Completing the square for H₆⁵⁺ as a piece of the body-centred cubic lattice

Nuclei 1–6, each of charge 1, are fixed at (0,0,1), (0,2,1), (1,1,0), (1,1,2), (2,0,1) and (2,2,1), in units of 1.2/√3. An electron in ℝ³, at distances r₁, …, r₆ from them, has H = −½Δ − 1/r₁ − … − 1/r₆ in atomic units. We bound its ground energy E from below by an inequality that holds point by point.

Bounds are rounded outwards (lower ones down, upper ones up). Gaps, and the percentages of them closed, come from the printed numbers.

For any real vector field F, ‖∇ψ + Fψ‖² ≥ 0 shows that E is at least the infimum of W = V + ½div F − ½|F|², V being H's potential. With unit vectors uᵢ pointing away from the nuclei, div uᵢ = 2/rᵢ. So F = u₁ + u₂ + u₃ + u₄ + u₅ + u₆ cancels V exactly, but reaches |F| = 6 far away and proves only E ≥ −18.

The point group D₄h makes the sites within {1,2,5,6} and {3,4} equivalent. The distances are
site | to 1 | to 2 | to 3 | to 4 | to 5 | to 6
1 | 0 | 1.39 | 1.2 | 1.2 | 1.39 | 1.96
3 | 1.2 | 1.2 | 0 | 1.39 | 1.2 | 1.2

Keep those cusps but let F = Σ fᵢuᵢ weaken with tᵢ = rᵢ/(rᵢ + 1). Then V + ½div F = Σ [(fᵢ − Zᵢ)/rᵢ + ½uᵢ·∇fᵢ], Zᵢ being the charges. Tuning the coefficients, and then searching among round ones nearby, gives
f₁ = 1 − 1.8t₁ − 2.4t₁² + 0.8t₁(t₃+t₄) + 0.9t₁t₆,
f₃ = 1 − 1.1t₃ − 1.2t₃² + 1.1t₃(t₁+t₂+t₅+t₆) − 0.3t₃t₄,
and the others by symmetry. Far away every t is 1, so Σ fᵢ = 4×(−0.7) + 2×2.8 = 2.8 and W = −3.92. At some nearer points, in floating point, with W from the two rounded columns before it:
point | all tᵢ | all fᵢ | V + ½div F | ½F² | W
centroid | 0.49 0.49 0.41 0.41 0.49 0.49 | 0.07 0.07 1.19 1.19 0.07 0.07 | −5.029 | 0.000 | −5.029
midway 1–3 | 0.38 0.53 0.38 0.53 0.53 0.60 | 0.46 −0.002 1.20 1.21 −0.002 −0.31 | −4.371 | 0.511 | −4.882
midway 1–2 | 0.41 0.41 0.49 0.49 0.61 0.61 | 0.41 0.41 1.20 1.20 −0.28 −0.28 | −4.245 | 0.718 | −4.963
1 beyond 1, seen from the centroid | 0.50 0.69 0.68 0.68 0.69 0.75 | 0.38 −0.20 1.52 1.52 −0.20 −0.54 | −1.841 | 2.751 | −4.592
1 beyond 3, seen from the centroid | 0.66 0.66 0.50 0.70 0.66 0.66 | −0.21 −0.21 1.50 1.57 −0.21 −0.21 | −1.861 | 2.755 | −4.616
At a nucleus W stays finite, but can depend on the direction of approach: −4.30 ± 0.19 at 1 and −4.19 ± 0.53 at 3. The lowest value that a search finds is −5.036, at the distances 1.2, 0.83, 0.73, 0.73, 1.2, 0.83 from the nuclei. Points prove nothing between them, so interval arithmetic covers space, up to symmetry, with about 30000 boxes, and proves W ≥ −5.04 in all of them and beyond. Hence E ≥ −5.04.

W is concave in the coefficients, so tuning them is a convex problem. The proved floors below come from unrounded coefficients, tuned with a penalty on their size and a margin far away to spare boxes; the last column is the optimum without those, on sample points and uncertified. If ten million boxes give no proof, the penalty is raised, and the table counts only the last try. Gaps are measured from the top of −4.88383 ≤ E ≤ −4.88316, which 20 Sturmian shells give in 2.0 s.
terms in fᵢ | coefficients | E ≥ | gap/(−E) | boxes | time | optimum
tᵢ | 2 | −7.26 | 49% | 1000 | 0.2 s | −7.23
up to tᵢ² | 4 | −6.64 | 36% | 3000 | 0.2 s | −6.56
up to tᵢ⁴ | 8 | −5.42 | 11% | 20000 | 0.3 s | −5.39
up to tᵢ², tᵢtⱼ | 9 | −5.01 | 2.6% | 100000 | 0.8 s | −4.99
up to tᵢ³, tᵢtⱼ | 11 | −4.93 | 0.96% | 1000000 | 6.6 s | −4.928
up to tᵢ⁴, tᵢtⱼ, tᵢ²tⱼ, tᵢtⱼ² | 23 | −4.898 | 0.30% | 4000000 | 18 s | −4.894

From the optimum −6.56, two more powers of tᵢ close 70% of the gap, and the products tᵢtⱼ instead close 94%. In the second row, 50% of the optimum's Lagrange multipliers sit within 0.05 of {1,2,5,6}, where W swings over −5.22 ± 1.34 with the direction. With the products that swing is ± 0.06. Leaving out one product and its symmetric partners lowers the optimum −4.99 to −5.05 for t₁t₃ (1.2 apart), but widens the fourth row's optimal gap by under a fifth for t₁t₂ (1.39 apart), t₁t₆ (1.96 apart) or t₃t₄ (1.39 apart).